Free energy of the spin-½ XY antiferromagnet in a field on the CdSO₄ net with two types of bond at T = 3

The infinite CdSO₄ net has sites A and B in each cell (x,y,z). With a bare letter meaning cell 0, the bonds of type 1 are the translates of A–A(0,1,0), A–B and A–B(0,0,−1); those of type 2 are the translates of B–B(1,0,0). Each site has Pauli matrices X, Y, Z, and H is the sum of XᵢXⱼ + YᵢYⱼ over bonds of type 1, (1/4) XᵢXⱼ + (1/4) YᵢYⱼ over bonds of type 2 and −Zᵢ over sites. Bound f = −T ln tr e^(−H/T) per site.

Bounds are rounded outwards (lower ones down, upper ones up). Gaps and their scale Δ come from the printed numbers, and Δ is rounded up.

Cover the lattice with copies of a tile of N sites. The product of their Gibbs states gives Nf ≤ −T ln tr e^(−H_tile/T) + ⟨cut bonds⟩ (Gibbs–Bogoliubov).

The tile 1 = A, 2 = B has these levels, with Sᶻ = ΣZᵢ/2.
Sᶻ = 0: on ↑↓, ↓↑, [0, 2; 2, 0] gives −2, 2
Sᶻ = ±1: 0
These are without the field, which adds −2 Sᶻ.
The trace is 2e^(2/3) + 2e^(−2/3) ≈ 4.9223, and the cut bonds average zero, so f ≤ −2.3906.

The tile 1 = A(0,−1,0), 2 = B(0,−1,0), 3 = A, 4 = B, repeated by (1,0,0), (0,2,0) and (0,0,1), has these levels.
Sᶻ = 0: on ↑↑↓↓, ↑↓↑↓, ↑↓↓↑, ↓↑↑↓, ↓↑↓↑, ↓↓↑↑, [0, 0, 0, 2, 0, 0; 0, 0, 2, 2, 0, 0; 0, 2, 0, 0, 2, 2; 2, 2, 0, 0, 2, 0; 0, 0, 2, 2, 0, 0; 0, 0, 2, 0, 0, 0] gives −2√5, −2, 0 (×2), 2, 2√5
Sᶻ = ±1: on ↑↑↑↓, ↑↑↓↑, ↑↓↑↑, ↓↑↑↑, [0, 2, 0, 0; 2, 0, 0, 2; 0, 0, 0, 2; 0, 2, 2, 0] gives −1 − √5, 1 − √5, −1 + √5, 1 + √5
Sᶻ = ±2: 0
These are without the field, which adds −2 Sᶻ.
The trace is e^(1.75) + e^(1.49) + e^(4/3) + e^(1.08) + e^(2/3) + … ≈ 26.605, so f ≤ −2.4608.

These are the bounds from the tiles found to keep the most squared coupling, with times that leave out that search.
N | bonds kept | f ≤ | time
2 | 1 of 4 | −2.3906 | 0.01 s
4 | 3 of 8 | −2.4608 | <0.01 s
6 | 5 of 12 | −2.4831 | 0.01 s
8 | 8 of 16 | −2.5299 | 0.02 s
12 | 13 of 24 | −2.5520 | 1 s

Now order the sites by z, then y, then x, then letter. Give each a shield, a few earlier sites, and let h be its bonds to earlier sites plus its field. By strong subadditivity, f is at least the mean over sites of ⟨h⟩ − T[S(site and shield) − S(shield)]. Each term alone is at least −T ln λmax(R), where R is e^(−h/T) traced over the site.
A has the earlier neighbours A(0,−1,0), B(0,0,−1), and R has eigenvalues 2.112, 2.547, 2.651, 3.086. Its shield then grows by B(0,1,−1), B(−1,0,0), B(0,2,−1).
B has the earlier neighbours A, B(−1,0,0), and R has eigenvalues 2.242, 2.335, 2.389, 2.482. Its shield then grows by B(0,−1,0), A(1,−1,0), B(1,0,−1).
So −(3/2) ln(3.086 × 2.482) gives f ≥ −3.06. The Markov entropy decomposition instead minimizes that mean over density matrices that agree wherever their images under H's symmetries overlap, with shields grown to k sites. Its gap to the best tiling's f ≤ −2.5520 is given relative to Δ = 0.630, the most that the best lower bound lets f lie below −T ln 2.
k | unknown averages | f ≥ | gap/Δ | time
2 | 20 | −2.8286 | 44% | 0.1 s
3 | 68 | −2.7457 | 31% | 0.2 s
4 | 276 | −2.7267 | 28% | 0.7 s
5 | 1035 | −2.7094 | 25% | 5 s

These are some uncertified averages in the density matrices that attain those bounds, with a dash where none of them holds the sites.
average | k = 2 | k = 3 | k = 5
⟨XX⟩ on A, A(0,1,0) | −0.367 | −0.332 | −0.311
⟨XX⟩ on A, B | −0.356 | −0.318 | −0.306
⟨XX⟩ on B, B(1,0,0) | −0.223 | −0.213 | −0.101
⟨Z⟩ on A | 0.208 | 0.217 | 0.222
⟨Z⟩ on B | 0.252 | 0.263 | 0.264
⟨XX⟩ on A, B(0,1,−1) | 0.542 | 0.220 | 0.140
⟨XX⟩ on A(0,−1,0), B(0,1,−1) | – | −0.452 | −0.136
⟨XX⟩ on B(0,0,−1), B(0,1,−1) | – | −0.118 | −0.100
⟨XX⟩ on A, B(−1,0,0) | 0.418 | 0.432 | 0.090

With translations as the only lattice symmetry, k = 3 gives −2.7480. For comparison, the high-temperature series −T ln 2 − (65/32)T⁻¹ + (9443/3072)T⁻³ is no bound. It is set beside the bounds on f here.
T | k = 3 ≥ | tiles ≤ | series
12 | −8.493 | −8.448 | −8.485
6 | −4.506 | −4.414 | −4.483
3 | −2.746 | −2.552 | −2.643
3/2 | −2.194 | −1.812 | −1.483
3/4 | −2.157 | −1.591 | 4.058